Weighted clusters for the spin-1/2 Heisenberg model on a modulated dice lattice, J = (0.5, −0.6, 1)

Spins 1/2 sit on an infinite dice lattice with a periodic pattern of couplings. Its 2D cell has six sites (A1, A2, B1 to B4), and B3(0,1) is B3 shifted by (0,1) cells. Each cell's twelve bonds form three symmetry classes:
class 1, J₁ = 0.5: A1–B2, A1–B4, A2–B1, A2–B3(0,1) (making three-site paths)
class 2, J₂ = −0.6: A1–B2(1,0), A1–B4(1,0), A2–B1(−1,0), A2–B3(−1,1) (making three-site paths)
class 3, J₃ = 1: A1–B1, A1–B3, A2–B2, A2–B4(0,1) (making three-site paths)
H = Σ J Sᵢ·Sⱼ counts each bond once, with ħ = 1. Bound the ground-state energy per site, e.

Bounds are rounded outwards (lower ones down, upper ones up). Unless stated otherwise, gaps and percentages come from the printed numbers.

Let c₁, c₂, c₃ be the means of ⟨S·S⟩ over each class. Then e = (1/3)c₁ − 0.4 c₂ + (2/3)c₃. Adding angular momenta shows −c₂ ≥ −1/4 on a bond and c₁ + 2c₃ ≥ −5/4 on a three-arm star (A1, B1, B2, B3). Multiplying by 0.4 and 1/3 and summing gives e ≥ −0.5167.

Any state bounds e from above. These repeat a unit along the given cell vectors, perhaps with commuting or disjoint gates on top, so that interval arithmetic can evaluate them on the infinite lattice.
optimized unit | repeated by | e ≤
twelve unentangled spins | (2,0) (0,1) | −0.35 + 10⁻⁶
twelve spins with 24 commuting gates exp(−iθSᶻSᶻ), one a bond, in local axes | (2,0) (0,1) | −0.4329
two 12-site clusters | (2,1) (2,−1) | −0.4345
one 12-site cluster joined by two 4-site gates | (2,0) (0,1) | −0.4404

For Anderson's cluster bound, spread one cell's total couplings, 2 for c₁, −2.4 for c₂ and 4 for c₃, over the matching terms in a cluster, to make an operator W. Averaged over its symmetry copies, ⟨W⟩ = 6e in the ground state, so e ≥ λ/6 for its lowest eigenvalue λ. The weights can be tuned, and other terms added with weights that cancel over equivalent places, since neither changes that average. These are five of 46 clusters tried with tuned weights, each the best trade-off of bound and simplicity in its size range, except V, picked as a weaker contrast:
I, A1 with four of its six neighbours and one further site: A1, B2, B4, A1(−1,0), B1, B3
II, A1 with four of its six neighbours and three further sites: A1, B2, B4, A1(−1,0), B1, B3, A2(1,0), A2(1,−1)
III, A1 with its six neighbours and four further sites: A1, B2, B4, A1(−1,0), B2(1,0), B4(1,0), A1(1,0), B1, B3, A2(1,0), A2(1,−1)
IV, A1 with its six neighbours and six further sites: A1, B2, B4, A1(−1,0), B2(1,0), B4(1,0), A1(1,0), B1, B3, A2, A2(0,−1), A2(1,0), A2(1,−1)
V, a square with eight of its ten neighbours and one further site: A1, B2, A1(−1,0), B4, B2(−1,0), B4(−1,0), A1(−2,0), B1(−1,0), B3(−1,0), A2, A2(0,−1), B2(1,0), B4(1,0)

The table has certified lower bounds on e, with the number of free weights in brackets. The gap is from a row's best bound to the best trial state's energy, relative to that energy's magnitude, 0.4404.
cluster | sites | bonds by class | equal weights | tuned weights | added pair terms | added four-site terms | gap | seconds
I | 6 | 2+2+2 | −0.4895 | none free | none free | none free | 11% | <0.1
II | 8 | 2+4+2 | −0.4821 | −0.4772 (1) | −0.4735 (2) | none free | 7.5% | 0.2
III | 11 | 4+6+4 | −0.5231 | −0.4716 (4) | −0.4676 (7) | −0.4676 (9) | 6.2% | 0.4
IV | 13 | 6+6+6 | −0.5270 | −0.4698 (6) | −0.4659 (15) | not run | 5.8% | 2
V | 13 | 4+8+4 | −0.5284 | −0.4716 (5) | −0.4640 (13) | not run | 5.4% | 2
On V, tuned weights close 65% of the gap from −0.5284 and added pair terms 8.6%.

Number the sites of IV from 1 to 13. Each row's terms share its weight evenly.
for | terms | equal weight | mean in a ground state of that W | tuned weight
c₁ | 1–2, 1–3 | 2/3 | −0.206 | 1.7
c₁ | 5–7, 6–7 | 2/3 | −0.288 | 0.2
c₁ | 8–10, 9–11 | 2/3 | −0.283 | 0.1
c₂ | 1–5, 1–6 | −0.8 | 0.146 | −2.2
c₂ | 2–4, 3–4 | −0.8 | 0.175 | −0.1
c₂ | 8–12, 9–13 | −0.8 | 0.170 | −0.1
c₃ | 1–8, 1–9 | 4/3 | −0.439 | 3.4
c₃ | 2–10, 3–11 | 4/3 | −0.626 | 0.2
c₃ | 5–12, 6–13 | 4/3 | −0.624 | 0.4
Equal weights let c₃ be −0.626 on 2–10 but −0.439 on the equivalent 1–8. Tuning gives these two terms the weights 0.10 and 1.7, and both means become −0.438 in a mixture of the tuned W's lowest states. For total Sᶻ = 1/2, 3/2, 5/2, 7/2, 9/2, W's lowest levels are −2.8192, −2.8192, −2.7550, −2.6579, −2.2801, and no other sector goes below the least of them. With these rounded weights, interval Cholesky factorization proves W ≥ −2.8193, so e ≥ −0.4699. The table's −0.4698 comes from a separate certificate, with the weights tuned to seven decimals.

That optimum still tells apart operators that the lattice makes equivalent. Added terms equalize the sets (a), (b) and (c) in turn, each the best of up to four tried, using three of the nine further free weights.
set | added terms | mean just before its turn | weight
(a) | S·S on 1–12, 1–13 | −0.188 | 0.24
(a) | S·S on 4–10, 4–11 | −0.278 | −0.24
(b) | S·S on 2–12, 3–13 | 0.227 | 0.42
(b) | S·S on 4–8, 4–9 | 0.190 | −0.42
(c) | S·S on 1–10, 1–11 | 0.204 | −0.1
(c) | S·S on 7–12, 7–13 | 0.229 | 0.1
The nine earlier weights are now 1.72, 0.16, 0.12, −1.69, −0.39, −0.32, 3.58, 0.14, 0.28. With this rounding, W ≥ −2.7959, so e ≥ −0.4660, a gain of 0.0039. With unrounded weights, the three steps bring 58.5%, 31.8% and 9.7% of the gain. The table's −0.4659 comes from a separate certificate, with all 15 free weights tuned to seven decimals.

The best lower bound is the table's entry for V with added pair terms, whose certificate isn't printed. So −0.4640 ≤ e ≤ −0.4404, which is 0.0904 to 0.1140 below the unentangled state's −0.35. Quantum Monte Carlo on 960 sites at temperature 1/40 gives an uncertified −0.4476 ± 0.0001, 69% of the way from the lower bound to the upper.
uncertified mean | optimum of cluster V | best trial state | difference × coefficient in e
c₁ | −0.2727 | −0.2631 | 0.0032
c₂ | 0.2088 | 0.1792 | 0.0118
c₃ | −0.4344 | −0.4215 | 0.0086
The last column adds up to 0.0236, which is cluster V's gap.

Retuning cluster IV, without added terms, at other values of J₂ gives these bounds, beside its uncertified means:
J₂ | e ≥ | c₁ | c₂ | c₃
−1.2 | −0.5583 | −0.28 | 0.23 | −0.42
−1 | −0.5282 | −0.28 | 0.22 | −0.43
−0.8 | −0.4987 | −0.28 | 0.22 | −0.43
−0.4 | −0.4419 | −0.28 | 0.21 | −0.44
−0.2 | −0.4153 | −0.27 | 0.19 | −0.45
0.2 | −0.4109 | −0.28 | −0.19 | −0.44
Used as a trial state at another J₂, the original ground state has energy e + ((2/3)c₂)(J₂ + 0.6), which can't be below that row's bound. Since e ≤ −0.4404, J₂ = −0.2 gives c₂ ≥ (−0.4153 + 0.4404)/(4/15) ≥ 0.094.